Where are the electrons of U⁵⁵⁺?

U⁵⁵⁺ (rubidium-like uranium) has 37 electrons and a fixed nucleus, with H = Σᵢ(−½∇ᵢ² − 92/rᵢ) + W (continuum, nonrelativistic, atomic units), where W sums 1/rᵢⱼ over 666 pairs. Let n count the electrons within R of the nucleus. Bound ⟨n⟩ in an exact ground state, of energy E, for R = 0.022, 0.076, 0.23 and 0.45 bohr.

Bounds are rounded outwards (lower ones down, upper ones up). The gap and percentages come from the printed numbers.

The Hartree–Fock determinant [Kr] 4d ²D gives E ≤ −23345. So for any number t, a lower bound L on H + tn gives, in the ground state, t⟨n⟩ ≥ L − E ≥ L + 23345. Smearing the 37 electrons to Gaussians of width s lowers their repulsion, and their difference from a screening charge (charges q shaped like exp(−r²/a²)) has a positive Coulomb energy. Dropping that square gives Onsager's inequality W ≥ Σᵢu(rᵢ) − D, with u(r) = maxₛ[Σq erf(r/√(a² + s²))/r − 1/(√(2π)s)] and D = ΣΣqq′/√(π(a² + a′²)). That leaves independent electrons, whose lowest levels we add up. At t = 0, (q, a) = (1.7, 0.016), (5.2, 0.043), (16.9, 0.11), (13.2, 0.27) gives D ≤ 4205.17 (the unrounded sum of self-energies near 72.1, 251, 1036, 257 and cross terms near 217, 292, 93.6, 840, 283, 863). At a few radii, with one term for each Gaussian and the smeared electron's self-energy last, adding the terms as rounded:

r | best s | u(r) | screened charge 92 − ru
0.01 | 0.011 | 91 + 130 + 172 + 55 − 36 = 412 | 87.9
0.02 | 0.014 | 69 + 122 + 170 + 55 − 28 = 388 | 84.2
0.05 | 0.023 | 33.6 + 88.7 + 159.1 + 54.3 − 17.3 = 318.4 | 76.1
0.1 | 0.037 | 17.0 + 51.3 + 131.3 + 52.3 − 10.8 = 241.1 | 67.9
0.2 | 0.068 | 8.5 + 26.0 + 82.1 + 45.6 − 5.9 = 156.3 | 60.7
0.5 | 0.19 | 3.40 + 10.40 + 33.76 + 25.55 − 2.10 = 71.01 | 56.5

Lower bounds on the filled levels of −½∇² − 92/r + u are 1s² −3836.24, 2s² −764.00, 2p⁶ −745.12, 3s² −272.98, 3p⁶ −263.82, 3d¹⁰ −246.60, 4s² −133.81, 4p⁶ −129.57, 4d −121.95, so E ≥ −19433.07 − 4205.17 ≥ −23639. That gap, 294 or 1.3% of the upper bound's size, gets divided by t, so t can't be small, while a large t distorts the atom.

The term tn is a barrier of radius R for t > 0, which bounds the count from below, and a well for t < 0, which bounds it from above. The screening is refitted each time. The table has the best t tried from a round series, and, if that gives information, a smaller and a larger one.

R | t | L | count
0.022 | 700 | −22269 | ≥ 1.5
0.022 | 1500 | −20842 | ≥ 1.6
0.022 | 3000 | −18617 | ≥ 1.5
0.022 | −700 | −25132 | ≤ 2.6
0.022 | −1500 | −27012 | ≤ 2.5
0.022 | −3000 | −31226 | ≤ 2.7
0.076 | 150 | −22175 | ≥ 7.8
0.076 | 300 | −20826 | ≥ 8.3
0.076 | 700 | −18023 | ≥ 7.6
0.076 | −150 | −25230 | ≤ 12.6
0.076 | −300 | −26974 | ≤ 12.1
0.076 | −700 | −32629 | ≤ 13.3
0.23 | 70 | −21726 | ≥ 23.1
0.23 | 150 | −19734 | ≥ 24.0
0.23 | 300 | −17374 | ≥ 19.9
0.23 | −30 | −24486 | ≤ 38.1 (no information)
0.23 | −70 | −25680 | ≤ 33.4
0.23 | −150 | −28395 | ≤ 33.7
0.45 | 30 | −22568 | ≥ 25.9
0.45 | 70 | −21235 | ≥ 30.1
0.45 | 150 | −18902 | ≥ 29.6
0.45 | −1000 | −60546 | ≤ 37.3 (no information)

For the barrier of height 1500 and radius 0.022, (q, a) = (1.5, 0.017), (5.1, 0.046), (17.1, 0.11), (13.5, 0.28) gives D ≤ 4081.07 and, per electron, the lower bounds 1s² −2790.16, 2p⁶ −697.74, 2s² −683.11, 3s² −254.89, 3p⁶ −251.49, 3d¹⁰ −248.14, 4s² −127.39, 4p⁶ −124.97, 4d −122.26, so H + tn ≥ −16759.96 − 4081.07 ≥ −20842. Hence ⟨n⟩ ≥ (−20842 + 23345)/1500 ≥ 1.6.

For the well of depth 1500 and radius 0.022, (q, a) = (1.9, 0.015), (5.4, 0.039), (16.9, 0.11), (12.7, 0.26) gives D ≤ 4420.13 and, per electron, the lower bounds 1s² −5012.24, 2p⁶ −833.54, 2s² −818.32, 3p⁶ −284.54, 3s² −284.29, 3d¹⁰ −243.66, 4s² −137.70, 4p⁶ −136.73, 4d −121.07, so H + tn ≥ −22591.63 − 4420.13 ≥ −27012. Hence ⟨n⟩ ≤ (−27012 + 23345)/(−1500) ≤ 2.5.

Taking the best rows, and that the count lies between 0 and 37:

R | subshells with ⟨r⟩ < R | determinant's count | certified count | enclosed charge 92 − ⟨n⟩
0.022 | 1s | 2.0 | 1.6 to 2.5 | 89.5 to 90.4
0.076 | 1s 2s 2p | 10.1 | 8.3 to 12.1 | 79.9 to 83.7
0.23 | 1s 2s 2p 3s 3p 3d | 27.8 | 24.0 to 33.4 | 58.6 to 68.0
0.45 | 1s 2s 2p 3s 3p 3d 4s 4p 4d | 36.0 | 30.1 to 37.0 | 55.0 to 61.9

The intervals span 45%, 38%, 34% and 19% of the determinant's counts. On average at most 6.9 electrons lie beyond 0.45 bohr.